The order of the low levels of BH₂⁵⁺ (line, R = 1 bohr)

Two electrons move in the continuum around fixed nuclei: B, H(1) and H(2) lie on a line in that order, with spacing R, where R = 1. In atomic units Ĥ = h₁ + h₂ + 1/r₁₂, with h = −∇²/2 − 5/r_B − 1/r_H(1) − 1/r_H(2). Energies omit the nuclear repulsion, 1/1 + 5/1 + 5/2 = 8.5. The point group is C∞v, of whose rotations about the z axis only multiples of 45° are used to sort the states. Levels are numbered 1¹Σ⁺, 2¹Σ⁺, … in each sector. How much of their order can be proved?

Bounds are rounded outwards (lower ones down, upper ones up). Gaps come from the printed numbers.

The states of h below −1.17 are counted by the eigenvalues above 1 of its Birman–Schwinger kernel. Expanding that in 1950 Sturmians, with a bound on the rest, shows that eigenvalue number 31 is at most 0.976, so there are only 30: 10×σ + 6×π + 3×δ + φ. Gaussian orbitals |i⟩ approximate those, and 6×σ + 3×π + δ more allow for correlation. Bounds on their residuals prove h ≥ Σ eᵢ|i⟩⟨i| − 1.17(1 − P), where P projects on all 44. These are the main ones used below, with their radius about the centre of charge, their mean inverse distance from each kind of centre (which shows where they sit) and their e:

orbital | √⟨r²⟩ | ⟨1/r_B⟩ | ⟨1/r_H(1)⟩ | ⟨1/r_H(2)⟩ | e
1σ | 0.544 | 5.00 | 1.01 | 0.50 | −14.009
2σ | 0.900 | 1.24 | 1.81 | 0.85 | −5.436
1π | 1.07 | 1.30 | 0.88 | 0.51 | −4.445
3σ | 1.40 | 1.31 | 0.63 | 0.40 | −4.124
4σ | 1.6 | 0.80 | 0.96 | 1.36 | −3.296
2π | 1.7 | 0.69 | 0.76 | 0.64 | −2.620
5σ | 2.0 | 0.65 | 0.81 | 0.51 | −2.516
1δ | 1.9 | 0.64 | 0.59 | 0.44 | −2.333
3π | 2.4 | 0.62 | 0.50 | 0.35 | −2.180
6σ | 2.7 | 0.61 | 0.39 | 0.28 | −2.030

Without repulsion a configuration has its bare energy, the sum of its e. A state with an electron outside P is only known to lie above −14.009 − 1.17 = −15.179, a ceiling on every bound from these orbitals. Bazley's projection restores part of the repulsion: by Cauchy–Schwarz, 1/r₁₂ is at least the operator that is (Q r₁₂ Q)⁻¹ on a set Q of configurations and 0 elsewhere, so that replacement lowers every level. Here Q holds all 1936 products, and the true Ĥ in the same space gives upper bounds (34 s). Each gap is relative to the level's distance below the one-electron ion at −14.006.

level | leading configuration (uncertified) | its bare energy | lower | upper | gap
1¹Σ⁺ | (1σ)² 98% | −14.009 − 14.009 = −28.018 | −25.259 | −25.038 | 2.0%
1³Σ⁺ | 1σ 2σ 97% | −14.009 − 5.436 = −19.445 | −18.450 | −18.436 | 0.32%
2¹Σ⁺ | 1σ 2σ 95% | −14.009 − 5.436 = −19.445 | −18.339 | −18.299 | 0.93%
1³Π | 1σ 1π 97% | −14.009 − 4.445 = −18.454 | −17.362 | −17.347 | 0.45%
1¹Π | 1σ 1π 94% | −14.009 − 4.445 = −18.454 | −17.265 | −17.232 | 1.0%
2³Σ⁺ | 1σ 3σ 97% | −14.009 − 4.124 = −18.133 | −17.145 | −17.133 | 0.38%
3¹Σ⁺ | 1σ 3σ 94% | −14.009 − 4.124 = −18.133 | −17.021 | −16.984 | 1.2%
3³Σ⁺ | 1σ 4σ 95% | −14.009 − 3.296 = −17.305 | −16.632 | −16.611 | 0.81%
4¹Σ⁺ | 1σ 4σ 92% | −14.009 − 3.296 = −17.305 | −16.574 | −16.532 | 1.7%
2³Π | 1σ 2π 94% | −14.009 − 2.620 = −16.629 | −16.004 | −15.985 | 0.96%
2¹Π | 1σ 2π 93% | −14.009 − 2.620 = −16.629 | −15.987 | −15.964 | 1.2%
4³Σ⁺ | 1σ 5σ 95% | −14.009 − 2.516 = −16.525 | −15.945 | −15.929 | 0.83%
5¹Σ⁺ | 1σ 5σ 94% | −14.009 − 2.516 = −16.525 | −15.933 | −15.914 | 1.0%
1³Δ | 1σ 1δ 95% | −14.009 − 2.333 = −16.342 | −15.753 | −15.736 | 0.98%
1¹Δ | 1σ 1δ 95% | −14.009 − 2.333 = −16.342 | −15.752 | −15.734 | 1.0%
3³Π | 1σ 3π 93% | −14.009 − 2.180 = −16.189 | −15.641 | −15.627 | 0.86%
3¹Π | 1σ 3π 89% | −14.009 − 2.180 = −16.189 | −15.620 | −15.600 | 1.3%
5³Σ⁺ | 1σ 6σ 92% | −14.009 − 2.030 = −16.039 | −15.534 | −15.520 | 0.92%

The same calculation puts every other level at −15.500 or above, so exactly 5·1 + 4·2 + 5·3 + 4·6 = 52 states lie lower, counting each level's spin and spatial degeneracy. The proved order is 1¹Σ⁺ < 1³Σ⁺ < 2¹Σ⁺ < 1³Π < 1¹Π < 2³Σ⁺ < 3¹Σ⁺ < 3³Σ⁺ < 4¹Σ⁺ < {2³Π, 2¹Π} < {4³Σ⁺, 5¹Σ⁺} < {1³Δ, 1¹Δ} < 3³Π < 3¹Π < 5³Σ⁺, with overlapping enclosures in braces.

Separate Temple–Lehmann bounds with correlated Gaussians narrow 1¹Σ⁺ to [−25.0483304, −25.0483149], 1³Σ⁺ to [−18.438279, −18.437950] and 1³Π to [−17.349679, −17.349153].

Where one configuration makes up at least half of both a triplet and a singlet of the same symmetry, the best of these enclosures test Hund's rule. The means are those of the pure configuration in each spin:

configuration | levels | ⟨r₁₂⟩ | ⟨1/r₁₂⟩ | singlet − triplet | lower level
1σ 2σ | 1³Σ⁺, 2¹Σ⁺ | 1.12, 1.08 | 1.06, 1.25 | [0.098950, 0.139279] | triplet
1σ 1π | 1³Π, 1¹Π | 1.03, 0.973 | 1.17, 1.35 | [0.084153, 0.117679] | triplet
1σ 3σ | 2³Σ⁺, 3¹Σ⁺ | 1.14, 1.11 | 1.05, 1.26 | [0.112, 0.161] | triplet
1σ 4σ | 3³Σ⁺, 4¹Σ⁺ | 1.80, 1.79 | 0.707, 0.792 | [0.037, 0.100] | triplet
1σ 2π | 2³Π, 2¹Π | 1.80, 1.80 | 0.671, 0.698 | [−0.002, 0.040] | undecided
1σ 5σ | 4³Σ⁺, 5¹Σ⁺ | 1.94, 1.94 | 0.623, 0.641 | [−0.004, 0.031] | undecided
1σ 1δ | 1³Δ, 1¹Δ | 1.81, 1.81 | 0.642, 0.646 | [−0.016, 0.019] | undecided
1σ 3π | 3³Π, 3¹Π | 2.14, 2.13 | 0.592, 0.632 | [0.007, 0.041] | triplet